Weighted cluster bounds for the mass-imbalanced Hubbard model on the zigzag ladder at n = 1

Spin-½ electrons move on an infinite one-dimensional lattice. The bonds are of two types:
  α (first neighbours): j–(j+1), with t↑ = 1, t↓ = 0.8
  β (second neighbours): j–(j+2), with t↑ = 0.5, t↓ = 0.4
Each site has four bonds.

  H = Σ_bonds [−t↑ T↑_ij − t↓ T↓_ij] + Σ_sites U d_i,

with T↑_ij = c†_i↑ c_j↑ + h.c., T↓_ij = c†_i↓ c_j↓ + h.c., n_i = n_i↑ + n_i↓ and d_i = n_i↑ n_i↓. Here U = 3. There is n = 1 electron per site, with any magnetization, and e is the ground-state energy per site. How well do clusters of 2 to 8 sites bound e from below?

Bounds are rounded outwards (lower ones down, upper ones up), and levels are rounded down unless marked “about”. Unless stated otherwise, gaps and percentages come from the printed numbers.

Single bonds. Sharing each site's terms equally among its bonds writes H as a sum of two-site operators h.
  α, 1 per cell: h = −T↑_12 − 0.8 T↓_12 + 0.75(d_1 + d_2). With N = 0 to 4 electrons the lowest levels are 0, −1, 0.375 − 0.075√601 ≥ −1.4637, −0.25 and 1.5.
  β, 1 per cell: h = −0.5 T↑_12 − 0.4 T↓_12 + 0.75(d_1 + d_2). The levels are 0, −0.5, −0.6, 0.25 and 1.5.
The minima add, so e ≥ −1.4637 − 0.6 = −2.0637.

Upper bounds come from trial states. Uncorrelated sites, filled at random so as to minimize just the on-site terms, have energy 0. A Hartree–Fock state in a doubled cell (local spins up to 0.34, hardly any net spin) gives e ≤ −0.4941. Matrix-product states of bond dimension 16, 40 and 100 give e ≤ −0.5860, −0.5879 and −0.5881. A gap is the distance from a lower bound to −0.5881, relative to the energy 0.5881 gained over the uncorrelated sites.

Anderson's clusters. Averaging a ground state over the lattice's symmetries keeps its energy and gives equivalent terms equal means. So if a cluster operator h has the same total coefficient, for each type of term, as one cell of H − μ Σ n_i, then e − μ = ⟨h⟩, which is at least the lowest level λ of h over all sectors of particle number and Sᶻ. Each bound has its own best μ, and a cluster's means refer to a mixture of the lowest states of h with the right density. The table gives the lower bound on e when each total is shared equally, and when the shares are optimized.
row | sites | shape | bonds | largest sector | equal weights | optimized | gap | seconds
(a) | 0 1 2 | triangle | 2α 1β | 9 | −0.8602 | −0.8602 | 46% | <0.1
(b) | 0 1 2 3 | two triangles | 3α 2β | 36 | −0.8003 | −0.6980 | 19% | 0.1
(c) | 0 1 2 3 4 | three triangles | 4α 3β | 100 | −0.7282 | −0.6520 | 11% | 0.3
(d) | 0 1 2 3 4 5 | four triangles | 5α 4β | 400 | −0.7112 | −0.6319 | 7.4% | 1
(e) | 0 1 2 3 4 5 6 | five triangles | 6α 5β | 1225 | −0.6850 | −0.6166 | 4.8% | 3
(f) | 0 1 2 3 4 5 6 7 | six triangles | 7α 6β | 4900 | −0.6751 | −0.6106 | 3.8% | 20
Optimized, (c) with 5 sites beats every equal-weight row.

Number the sites as listed, from 1. Row (b) has bonds α 12 23 34, β 13 24. Its optimized weights, at μ = 2.11, round to
  h = −0.39(T↓_12 + T↓_34)/2 − 0.41 T↓_23 − 0.4(T↓_13 + T↓_24)/2 − 0.55(T↑_12 + T↑_34)/2 − 0.45 T↑_23 − 0.5(T↑_13 + T↑_24)/2 + 0.39(d_1 + d_4)/2 + 2.61(d_2 + d_3)/2 − 0.18(n_1 + n_4)/2 − 1.93(n_2 + n_3)/2.
With 0, 1, 2, … electrons the lowest levels are about 0.00, −1.60, −2.72, −2.804, −2.809, −2.767, −2.54, −2.01, −1.22. The proved minimum gives e ≥ −2.8091 + 2.11 = −0.6991. A separate certificate, not shown, has less rounded coefficients, and its own minimum over all particle numbers gives −0.6980.

Row (c) has bonds α 12 23 34 45, β 13 24 35. Its optimized weights, at μ = 2.1, round to
  h = −0.26(T↓_12 + T↓_45)/2 − 0.54(T↓_23 + T↓_34)/2 − 0.21(T↓_13 + T↓_35)/2 − 0.19 T↓_24 − 0.32(T↑_12 + T↑_45)/2 − 0.68(T↑_23 + T↑_34)/2 − 0.23(T↑_13 + T↑_35)/2 − 0.27 T↑_24 + 0.28(d_1 + d_5)/2 + 1.58(d_2 + d_4)/2 + 1.14 d_3 − 0.17(n_1 + n_5)/2 − 1.09(n_2 + n_4)/2 − 0.84 n_3.
The levels are about 0.00, −1.35, −2.31, −2.58, −2.750, −2.753, −2.714, −2.62, −2.41, −1.85, −1.20. The proved minimum gives e ≥ −2.7529 + 2.1 = −0.6529. A separate certificate with less rounded coefficients gives −0.6520.

Row (d) has bonds α 12 23 34 45 56, β 13 24 35 46. Its optimized weights, at μ = 2.26, round to
  h = −0.13(T↓_12 + T↓_56)/2 − 0.41(T↓_23 + T↓_45)/2 − 0.26 T↓_34 − 0.12(T↓_13 + T↓_46)/2 − 0.28(T↓_24 + T↓_35)/2 − 0.18(T↑_12 + T↑_56)/2 − 0.49(T↑_23 + T↑_45)/2 − 0.33 T↑_34 − 0.17(T↑_13 + T↑_46)/2 − 0.33(T↑_24 + T↑_35)/2 + 0.07(d_1 + d_6)/2 + 1.01(d_2 + d_5)/2 + 1.92(d_3 + d_4)/2 − 0.03(n_1 + n_6)/2 − 0.75(n_2 + n_5)/2 − 1.48(n_3 + n_4)/2.
The levels are about 0.00, −1.27, −2.21, −2.60, −2.876, −2.890, −2.892, −2.875, −2.82, −2.74, −2.53, −2.09, −1.52. The proved minimum gives e ≥ −2.8920 + 2.26 = −0.6320. A separate certificate with less rounded coefficients gives −0.6319.

Row (e) has bonds α 12 23 34 45 56 67, β 13 24 35 46 57. In its certificate, at μ = 2.284, h is the sum over rows of the coefficient times the average of the operators.
operators | equal share | mean at equal shares (uncertified) | optimized coefficient, rounded
T↑_ij on α bonds, total −1:
  T↑_12, T↑_67 | 1/3 | 0.71 | −0.122
  T↑_23, T↑_56 | 1/3 | 0.47 | −0.363
  T↑_34, T↑_45 | 1/3 | 0.56 | −0.515
T↓_ij on α bonds, total −0.8:
  T↓_12, T↓_67 | 1/3 | 0.68 | −0.104
  T↓_23, T↓_56 | 1/3 | 0.46 | −0.271
  T↓_34, T↓_45 | 1/3 | 0.56 | −0.425
T↑_ij on β bonds, total −0.5:
  T↑_13, T↑_57 | 2/5 | 0.20 | −0.09
  T↑_24, T↑_46 | 2/5 | 0.03 | −0.258
  T↑_35 | 1/5 | 0.20 | −0.152
T↓_ij on β bonds, total −0.4:
  T↓_13, T↓_57 | 2/5 | −0.18 | −0.088
  T↓_24, T↓_46 | 2/5 | 0.06 | −0.19
  T↓_35 | 1/5 | −0.18 | −0.122
d_i, total 3:
  d_1, d_7 | 2/7 | 0.13 | 0.032
  d_2, d_6 | 2/7 | 0.12 | 0.722
  d_3, d_5 | 2/7 | 0.13 | 1.406
  d_4 | 1/7 | 0.12 | 0.84
n_i, total −2.284:
  n_1, n_7 | 2/7 | 1.06 | −0.036
  n_2, n_6 | 2/7 | 0.95 | −0.526
  n_3, n_5 | 2/7 | 1.01 | −1.07
  n_4 | 1/7 | 0.97 | −0.652
The levels are about 0.00, −1.11, −1.96, −2.40, −2.72, −2.856, −2.900, −2.901, −2.894, −2.877, −2.82, −2.70, −2.47, −2.05, −1.57. The proved minimum gives e ≥ −2.9006 + 2.284 = −0.6166. Equal weights let ⟨T↓_24⟩ exceed ⟨T↓_35⟩ by 0.24, and the optimum brings both to about −0.02.

Reweighting (e) gains 0.0684, or 71% of its gap at equal weights. By the unrounded bounds of separate runs, reweighting only T↑_ij gives 19% of that gain, only T↓_ij gives 14%, only n_i gives 6% and only d_i gives 1%. Reweighting all but T↑_ij gives 55%, all but T↓_ij gives 64%, all but n_i gives 23% and all but d_i gives 33%.

The gap 0.0285 of (e) splits among the terms of H by the difference of their uncertified means:
term | coefficient per site | mean in the bound | in the best trial state | part of the gap
T↑_ij on α bonds | −1 | 0.5445 | 0.5223 | 0.0222
T↓_ij on α bonds | −0.8 | 0.5301 | 0.5179 | 0.0098
T↑_ij on β bonds | −0.5 | 0.0913 | 0.0187 | 0.0363
T↓_ij on β bonds | −0.4 | −0.0236 | 0.0095 | −0.0132
d_i | 3 | 0.1294 | 0.1205 | −0.0267
These approximate parts add up to 0.0284.

Result: −0.6106 ≤ e ≤ −0.5881, a gap of 3.8%. The lower bound comes from row (f), by a separate certificate that is not shown. The best mean-field energy found, −0.4941, is too high by 0.0940 to 0.1165.